Forces and potentials from energy bounds for ¹Σ⁺ and ³Σ⁺ in He₂H³⁺ (line with spacings R and 3R/2, R = 1.25 bohr)

Two electrons move in the continuum around fixed nuclei: He(1), He(2) and H lie on a line in that order, with spacings R and 3R/2, where R = 1.25. In atomic units Ĥ = h₁ + h₂ + 1/r₁₂, with h = −∇²/2 − 2/r_He(1) − 2/r_He(2) − 1/r_H. Energies omit the nuclear repulsion, 4/1.25 + 2/1.875 + 2/3.125 ≈ 4.907. The point group is C∞v, of whose rotations about the z axis only multiples of 45° are used to sort the states. In each of the sectors ¹Σ⁺ (totally symmetric) and ³Σ⁺, the levels are E₀ ≤ E₁ ≤ …, with each multiplet counted once. What does an enclosure of E₀ prove about the exact state?

Bounds are rounded outwards (lower ones and ρ down, upper ones up), and the factor 2λ + 2c − s is rounded up. Relative widths come from the printed numbers.

Certified lower bounds on the levels of h include −4.402 (1σ), −3.222 (2σ), −2.052 (3σ) and −1.565 (4σ). Their sums bound the levels of Ĥ, as the repulsion is positive. Bazley's projection, 1/r₁₂ ≥ (Q r₁₂ Q)⁻¹ with Q spanned by the pairs of 38 orbitals, restores part of it:

sector | some low configurations without repulsion | Bazley's E₀ ≥ | Bazley's E₁ ≥
¹Σ⁺ | (1σ)² −8.804, 1σ 2σ −7.624, 1σ 3σ −6.454 | −7.781 | −6.530
³Σ⁺ | 1σ 2σ −7.624, 1σ 3σ −6.454, 1σ 4σ −5.967 | −6.945 | −5.991

A normalized ψ of K correlated Gaussians has λ = ⟨Ĥ⟩ and r = (Ĥ − λ)ψ. Even with half its kinetic energy, h is certified to stay above −6.7. So with T the electrons' kinetic energy and any s > 0, Ĥ + c ≥ (T + s)/2 for c = 13.4 + s/2. Given ρ ≤ E₁ and μ ≥ ⟨r|(Ĥ + c)⁻¹|r⟩, the weighted Temple inequality bounds λ − E₀ by ε = μ(ρ + c)/(ρ − λ). Where Bazley's bound on E₀ is closer, ε is the distance to that. The part χ of ψ orthogonal to the exact state lies above ρ and has ⟨χ|Ĥ − E₀|χ⟩ ≤ ε, so ‖χ‖² ≤ b = ε/(ρ − λ) and ⟨χ|T|χ⟩ ≤ τ = 2ε + (2λ + 2c − s)b. By hydrogen's inequality ⟨χ|1/r|χ⟩ ≤ ‖χ‖‖∇χ‖, its 1/r₁₂ is at most √(bτ), and its Σ1/r over both electrons twice that. For an operator A ≥ 0, √⟨A⟩ obeys the triangle inequality, so the exact mean lies between the two values (√⟨ψ|A|ψ⟩ ± √⟨χ|A|χ⟩)², once the larger is divided by 1 − b. Each step is rounded outwards, with μ covering the rounding of λ, and each ± has one more unit in its last digit for the rounding of the root before it.

¹Σ⁺ has ρ = −6.53, s = 2 and c = 14.4. Some smaller bases give:

K | λ | μ | ε | b | τ | √(T in ψ) ± √τ | exact T
32 | −7.7262 | 0.00338 | 0.0223 | 0.0187 | 0.257 | 1.943 ± 0.508 | [2.0, 6.2]
64 | −7.72736 | 0.000423 | 0.00279 | 0.00234 | 0.0322 | 1.943 ± 0.181 | [3.1, 4.6]
128 | −7.727511 | 3.88×10⁻⁵ | 0.000255 | 0.000213 | 0.00293 | 1.9429 ± 0.0543 | [3.56, 3.99]

At K = 256 (36 s), λ = −7.7275230 and μ = 3.36×10⁻⁶. Rounding up, ε = 0.0000221, b = 0.0000221/1.1975230 = 1.85×10⁻⁵, τ = 2·0.0000221 + 11.35·1.85×10⁻⁵ = 0.000255 and √(bτ) = 6.87×10⁻⁵.

A | mean in ψ | its root ± √(bound in χ) | exact mean | relative width
T | 3.77492 | 1.9429 ± 0.0161 | [3.71, 3.84] | 3.4%
1/r₁₂ | 0.972883 | 0.98635 ± 0.00830 | [0.956, 0.990] | 3.5%
Σ1/r_He(1) | 2.74953 | 1.6582 ± 0.0119 | [2.710, 2.790] | 2.9%
Σ1/r_He(2) | 3.05270 | 1.7472 ± 0.0119 | [3.011, 3.095] | 2.8%
Σ1/r_H | 0.87087 | 0.9332 ± 0.0119 | [0.848, 0.894] | 5.3%

³Σ⁺ has ρ = −5.991, s = 2 and c = 14.4. Some smaller bases give:

K | λ | μ | ε | b | τ | √(T in ψ) ± √τ | exact T
32 | −6.9278 | 0.00351 | 0.0172 | 0.0184 | 0.273 | 2.167 ± 0.524 | [2.6, 7.4]
64 | −6.92913 | 0.000460 | 0.00413 | 0.00441 | 0.0654 | 2.167 ± 0.257 | [3.6, 6.0]
128 | −6.929302 | 3.91×10⁻⁵ | 0.000351 | 0.000375 | 0.00556 | 2.1669 ± 0.0747 | [4.37, 5.03]

At K = 256 (36 s), λ = −6.9293154 and μ = 4.66×10⁻⁶. Rounding up, ε = 0.0000418, b = 0.0000418/0.9383154 = 4.46×10⁻⁵, τ = 2·0.0000418 + 12.95·4.46×10⁻⁵ = 0.000662 and √(bτ) = 0.000172.

A | mean in ψ | its root ± √(bound in χ) | exact mean | relative width
T | 4.69562 | 2.1669 ± 0.0259 | [4.58, 4.81] | 4.9%
1/r₁₂ | 0.66509 | 0.8155 ± 0.0133 | [0.643, 0.687] | 6.6%
Σ1/r_He(1) | 2.84012 | 1.6853 ± 0.0187 | [2.77, 2.91] | 4.9%
Σ1/r_He(2) | 2.84238 | 1.6859 ± 0.0187 | [2.77, 2.91] | 4.9%
Σ1/r_H | 0.92502 | 0.9618 ± 0.0187 | [0.889, 0.962] | 7.9%

The total energy E is E₀ ∈ [λ − ε, λ] plus the centres' own [4.9066, 4.9067]. The virial theorem gives the force on a uniform stretch, −R dE/dR = E + ⟨T⟩:

state | E | E + ⟨T⟩ | dE/dR | the frame tends to
¹Σ⁺ | [−2.8210, −2.8208] | [0.8890, 1.0192] | [−0.82, −0.71] | expand
³Σ⁺ | [−2.0228, −2.0226] | [2.5572, 2.7874] | [−2.23, −2.04] | expand

The exact means are ordered (with overlapping ones in braces) as follows.
T: ¹Σ⁺ < ³Σ⁺
1/r₁₂: ³Σ⁺ < ¹Σ⁺
Σ1/r_He(1): {¹Σ⁺, ³Σ⁺}
Σ1/r_He(2): ³Σ⁺ < ¹Σ⁺
Σ1/r_H: {¹Σ⁺, ³Σ⁺}